Counting the bound states of a sech-type well in two-dimensional hyperbolic space

A particle in two-dimensional hyperbolic space of curvature −1 has H = −∇² + V with V = −12 sech⁴r + 10 sech⁶r (ħ²/2m = 1), where r is the distance from a fixed point. How many levels E₀ < E₁ < … lie below the continuum among radial states? Also enclose the highest of them.

Bounds are rounded outwards (lower ones down, upper ones up). Gaps and percentages come from the rounded numbers as printed.

All levels below are those among radial states. Here ∇²ψ = ψ″ + ψ′ coth r, with weight sinh r. Put y = sech²r ∈ (0, 1], so that y′ = −2y tanh r, tanh²r = 1 − y and V = 10y³ − 12y². The continuum starts at 1/4, which is also the min–max value of any level that doesn't exist.

The Pöschl–Teller potential V₀ = −6y has levels eₙ = 1/4 − (3/2 − 2n)² for n < 3/4, and a continuum from 1/4. Since
  V − V₀ = 6y − 12y² + 10y³ = 6y(y − 1)² + 4y³ ≥ 0
min–max gives E₁ ≥ 1/4. So there is at most one level among radial states.

The state ψ = (sech r)^a has ⟨yⁿ⁺¹⟩/⟨yⁿ⟩ = (2a + 2n − 1)/(2a + 2n + 1), and kinetic energy 2a²/(2a + 1). So ⟨H⟩ = 2a²/(2a + 1) − 12(2a − 1)/(2a + 3) + 10(2a − 1)/(2a + 5), which has a minimum near a = 1.35, and a = 4/3 gives E₀ ≤ 32/33 − 60/17 + 50/23 = −4978/12903 < −0.3858. That is below 1/4, so the count among radial states is exactly one.

For real W(r), integrating ‖ψ′ + Wψ‖² by parts gives H = A†A + U, with A = d/dr + W and U = V + div W − W², where div W = W′ + W coth r. As A†A ≥ 0, E₀ ≥ inf U, and a number lies under U if the difference can be written with no negative term. With W = a tanh r, U = a − a² + (a² + a)y − 12y² + 10y³, and inf U is largest near a = 1.46. For W = (7/5) tanh r,
  div W = 7/5 + 7y/5 and W² = 49/25 − 49y/25
  U = −14/25 + 84y/25 − 12y² + 10y³
  U + 18/25 = 4/25 + 84y/25 − 12y² + 10y³ = 10y(y − 5/8)² + (1/2)(y − 11/20)² + 7/800 + 3y/800 ≥ 0
so E₀ ≥ −18/25 = −0.72.

So −0.7200 ≤ E₀ ≤ −0.3858, a gap of 52% of its binding energy (0.640). Numerically (uncertified) E₀ ≈ −0.38995. On the same scale the lower bound misses it by 52%, and the upper by 0.65%.